The critical coupling of a finite-range well in two dimensions

(a) A particle in two dimensions has H = p² − λv, with ħ = 1, v = 1/r + 1 for r < 1 and v = 0 beyond. Enclose the coupling λ₁ above which it has a negative level with angular momentum ℓ = 1.
(b) As in (a), with v = 1/r + 2 in place of 1/r + 1.
(c) As in (a), with v = 1/r + 3 in place of 1/r + 1.

Bounds are rounded outwards (lower ones down, upper ones up), and β is rounded up. Gaps and percentages come from the rounded numbers as printed.

(a) Writing ψ = re^(iθ)f(r) makes f a radial function in 4 dimensions, with ∇²f = f″ + 3f′/r and weight r³. At zero energy f ∝ 1/r² outside, so f′(1) = −2f(1). Let G invert f ↦ −∇²f; here Grⁿ = ((n + 4)/2 − rⁿ⁺²)/((n + 2)(n + 4)). Then 1/λ₁ is the top eigenvalue of the positive Birman–Schwinger operator K = Gv. The trace of K is (Gv)(0) = 1/2 + 1/4 = 3/4, so λ₁ ≥ 4/3 > 1.33.

For f > 0 and g = Kf, −∇²g = vf, so Barta's inequality and the Rayleigh quotient of g give inf f/g ≤ λ₁ ≤ ∫vfg/∫vg². Integrals use ∫rⁿ = 1/(n + 4) with the weight.

With f = 1, vf = 1/r + 1 and g = (1/24)h, where h = 18 − 8r − 3r².
  (18 − 8r − 3r²)(f/g − 4/3) = 32r/3 + 4r² ≥ 0
  ∫vfh = 6 + 5/2 − 11/5 − 1/2 = 29/5
  ∫vh² = 108 + 9 − 332/5 + 2/3 + 57/7 + 9/8 = 50849/840
So λ₁ ≥ 4/3 > 1.33 and λ₁ ≤ 24·(29/5)/(50849/840) < 2.30.

By the trace, K's other eigenvalues are at most 3/4 − 50849/116928 ≤ 0.32 = β. This f has ∫vf² = 1/3 + 1/4 = 7/12, and Temple's inequality for K gives λ₁ ≥ (∫vfg − β∫vf²)/(∫vg² − β∫vfg) = (29/120 − 0.32·(7/12))/(50849/483840 − 0.32·(29/120)) > 1.98.

So 1.98 ≤ λ₁ ≤ 2.30, a gap of 14% of λ₁ itself. Numerically (uncertified) λ₁ ≈ 2.269. On the same scale the lower bounds 1.33, 1.33 and 1.98 miss it by 41%, 41% and 13%, and the upper by 1.4%.

(b) The trace of K is (Gv)(0) = 1/2 + 1/2 = 1, so λ₁ ≥ 1.

With f = 1, vf = 1/r + 2 and g = (1/12)h, where h = 12 − 4r − 3r².
  (12 − 4r − 3r²)(f/g − 1) = 4r + 3r² ≥ 0
  ∫vfh = 4 + 5 − 11/5 − 1 = 29/5
  ∫vh² = 48 + 48 − 248/5 − 44/3 + 57/7 + 9/4 = 17693/420
So λ₁ ≥ 1 and λ₁ ≤ 12·(29/5)/(17693/420) = 29232/17693 < 1.6522.

With f = 12 − 4r − 3r², vf = 12/r + 20 − 11r − 6r² and g = (1/60)h, where h = 505 − 240r − 150r² + 44r³ + 15r⁴.
  (505 − 240r − 150r² + 44r³ + 15r⁴)(f/g − 57/40) = 3/8 + 102r + 135r²/4 − 627r³/10 − 171r⁴/8 = r²(1 − r)(3363/40 + 171r/8) + r(102 − 2013r/40) + 3/8 ≥ 0
  ∫vfh = 2020 + 1805 − 2431 − 477 + 4150/7 + 179/2 − 143/3 − 9 = 64793/42
  ∫vh² = 255025/3 + 133825/2 − 115740 − 35680/3 + 35630 + 3165/2 − 43364/9 − 1904/5 + 2865/11 + 75/2 = 56032943/990
So λ₁ ≥ 57/40 = 1.425 and λ₁ ≤ 60·(64793/42)/(56032943/990) < 1.6354.

By the trace, K's other eigenvalues are at most 1 − 392230601/641450700 ≤ 0.39 = β. This f has ∫vf² = 48 + 48 − 248/5 − 44/3 + 57/7 + 9/4 = 17693/420, and Temple's inequality for K gives λ₁ ≥ (∫vfg − β∫vf²)/(∫vg² − β∫vfg) = (64793/2520 − 0.39·(17693/420))/(56032943/3564000 − 0.39·(64793/2520)) > 1.6300.

So 1.6300 ≤ λ₁ ≤ 1.6354, a gap of 0.33% of λ₁ itself. Numerically (uncertified) λ₁ ≈ 1.63448. On the same scale the lower bounds 1.0000, 1.0000, 1.4250 and 1.6300 miss it by 39%, 39%, 13% and 0.27%, and the upper bounds 1.6522 and 1.6354 by 1.1% and 0.056%.

(c) The trace of K is (Gv)(0) = 1/2 + 3/4 = 5/4, so λ₁ ≥ 4/5 = 0.8.

With f = 1, vf = 1/r + 3 and g = (1/24)h, where h = 30 − 8r − 9r².
  (30 − 8r − 9r²)(f/g − 4/5) = 32r/5 + 36r²/5 ≥ 0
  ∫vfh = 10 + 41/2 − 33/5 − 9/2 = 97/5
  ∫vh² = 300 + 555 − 1916/5 − 214 + 513/7 + 243/8 = 101209/280
So λ₁ ≥ 4/5 = 0.8 and λ₁ ≤ 24·(97/5)/(101209/280) < 1.289.

By the trace, K's other eigenvalues are at most 5/4 − 101209/130368 ≤ 0.48 = β. This f has ∫vf² = 1/3 + 3/4 = 13/12, and Temple's inequality for K gives λ₁ ≥ (∫vfg − β∫vf²)/(∫vg² − β∫vfg) = (97/120 − 0.48·(13/12))/(101209/161280 − 0.48·(97/120)) > 1.203.

So 1.203 ≤ λ₁ ≤ 1.289, a gap of 6.7% of λ₁ itself. Numerically (uncertified) λ₁ ≈ 1.2759. On the same scale the lower bounds 0.800, 0.800 and 1.203 miss it by 37%, 37% and 5.7%, and the upper by 1.0%.